A particle in a floor plan of 14 rectangles

· · · A ·
B · · C ·
D E F G H
I J K L ·
· M N · ·

The columns are 1, 4, 4, 2 and 1 wide, and the rows, from the top, 1, 4, 2, 2 and 2 high. Bound the lowest eigenvalue λ of the continuum −∇² in the lettered region, with ψ = 0 on its walls. Where is the coarse lower bound's slack?

Bounds are rounded outwards (lower ones down, upper ones up). Gaps come from the printed bounds.

Enlarging the region lowers λ, so the enclosing 12×11 box gives λ ≥ π²(1/144 + 1/121) ≥ 0.1501. Rounding it into a disc of the same area 76 also lowers it (Faber–Krahn), so λ ≥ 2.4048²π/76 ≥ 0.2390. Along a wall-to-wall chord of length ℓ, the kinetic energy is at least π²/ℓ² per unit probability. Summed over the axis-parallel chords through a point, 1/ℓ² is 1/144 + 1/81 = 25/1296 in G; 1/121 + 1/81 = 202/9801 in L; 1/144 + 1/64 = 13/576 in D; 1/121 + 1/64 = 185/7744 in I; 1/144 + 1/36 = 5/144 in E and F; 1/121 + 1/36 = 157/4356 in J and K; and no less in A, B, C, H, M and N. So λ ≥ 25π²/1296 ≥ 0.1903.

The inscribed 8×6 rectangle EFJKMN gives λ ≤ 25π²/576 ≤ 0.4284. A better trial state mixes the normalized ground states of two rectangles, each extended by zero: u₁ on EFJKMN (8×6, level 0.4284) and u₂ on DEFGIJKL (11×4, level 0.6985). Where they overlap, (∫uᵢuⱼ, ∫∇uᵢ·∇uⱼ) is (0.767, 0.274) for u₁u₂. These are rounded to the safe side, and ψ = 5u₁ + u₂ has ∫ψ² ≥ 33.67 and ∫|∇ψ|² ≤ 14.1485, so λ ≤ 0.4203.

Hersch's method gives each shared edge its own number p, and adds p∫ψ² over that edge to the energy on one side and −p∫ψ² on the other, which changes nothing in total. Each rectangle then separates into intervals with these Robin coefficients at their ends (∞ at walls), and λ is at least the lowest rectangle's level. The table gives each interval's two coefficients and its ground state, with rounded constants and coordinates measured within the rectangle, and adds up the exact levels, each rounded down.

rectangle | x ends: ground state | y ends: ground state | level ≥
A | (∞, ∞): sin(πx/2) | (−1.61, ∞): sinh(1.44(1−y)) | 2.467 − 2.069 = 0.398
B | (∞, ∞): sin(πx) | (−3.08, ∞): sinh(3.08(4−y)) | 9.869 − 9.487 = 0.382
C | (∞, ∞): sin(πx/2) | (−1.44, 1.61): sinh(1.44(4−y) + 1.4) | 2.467 − 2.074 = 0.393
D | (∞, −0.88): sin(0.593x) | (−0.41, 3.08): sin(0.161(2−y) + 0.052) | 0.351 + 0.025 = 0.376
E | (0.88, −0.02): sin(0.295x + 0.32) | (−0.29, ∞): sin(0.538(2−y)) | 0.086 + 0.289 = 0.375
F | (0.02, 0.3): cos(0.243x − 0.082) | (−0.27, ∞): sin(0.561(2−y)) | 0.059 + 0.314 = 0.373
G | (−0.3, 1.61): sin(0.301(2−x) + 0.18) | (−0.07, 1.44): sin(0.541(2−y) + 0.36) | 0.090 + 0.293 = 0.383
H | (−1.61, ∞): sinh(1.44(1−x)) | (∞, ∞): sin(πy/2) | −2.069 + 2.467 = 0.398
I | (∞, −1.19): sinh(0.769x) | (∞, 0.41): sin(0.983y) | −0.593 + 0.966 = 0.373
J | (1.19, −0.03): sin(0.305x + 0.25) | (0.33, 0.29): cos(0.529y − 0.56) | 0.093 + 0.280 = 0.373
K | (0.03, 0.69): sin(0.311(4−x) + 0.42) | (0.35, 0.27): cos(0.529y − 0.58) | 0.096 + 0.279 = 0.375
L | (−0.69, ∞): sinh(0.555(2−x)) | (∞, 0.07): sin(0.828y) | −0.308 + 0.684 = 0.376
M | (∞, −0.03): sin(0.373x) | (∞, −0.33): sin(0.488y) | 0.138 + 0.238 = 0.376
N | (0.03, ∞): sin(0.411(4−x)) | (∞, −0.35): sin(0.460y) | 0.168 + 0.211 = 0.379

Hence λ ≥ 0.373, set by F, I and J. Subdividing tightens this. Each row below uses the optimal p on its grid for the lower bound, and Rayleigh–Ritz with piecewise biquadratic functions for the upper one. Graded parts grow as 1:3:5:… from both ends.

parts per side | numbers p | functions | lower | upper | gap/upper | time
1 | 17 | 35 | 0.375 | 0.391 | 4.1% | 10 ms
2 equal | 90 | 181 | 0.3806 | 0.3880 | 1.9% | 40 ms
4 equal | 404 | 809 | 0.3836 | 0.3873 | 0.96% | 70 ms
8 equal | 1704 | 3409 | 0.3853 | 0.3870 | 0.44% | 0.2 s
8 graded | 1704 | 3409 | 0.38603 | 0.38682 | 0.20% | 0.3 s
16 graded | 6992 | 13985 | 0.38655 | 0.38679 | 0.062% | 0.9 s

The certificate's 0.373 closes 91% of the gap between Faber–Krahn's 0.2390 and the upper bound 0.38679.

With undivided rectangles, the best p makes all 14 levels equal, and their Lagrange multipliers act as probabilities. On the best trial state the 14 inequalities have a total slack of 0.38679 − 0.375 ≈ 0.012. The shares, uncertified, are:

rectangle | multiplier | trial probability | slack
K | 32.5% | 31.8% | 43.0%
J | 26.9% | 28.3% | 19.2%
F | 11.5% | 11.3% | 7.0%
E | 8.9% | 9.6% | 1.1%
N | 9.2% | 9.0% | 7.5%
M | 8.2% | 8.3% | 4.9%
L | 1.1% | 0.7% | 5.5%
G | 1.3% | 0.7% | 8.0%
I | 0.2% | 0.2% | 2.4%
D | 0.1% | 0.1% | 0.6%
C | 0.1% | <0.1% | 0.5%
the other three together | <0.1% | <0.1% | 0.3%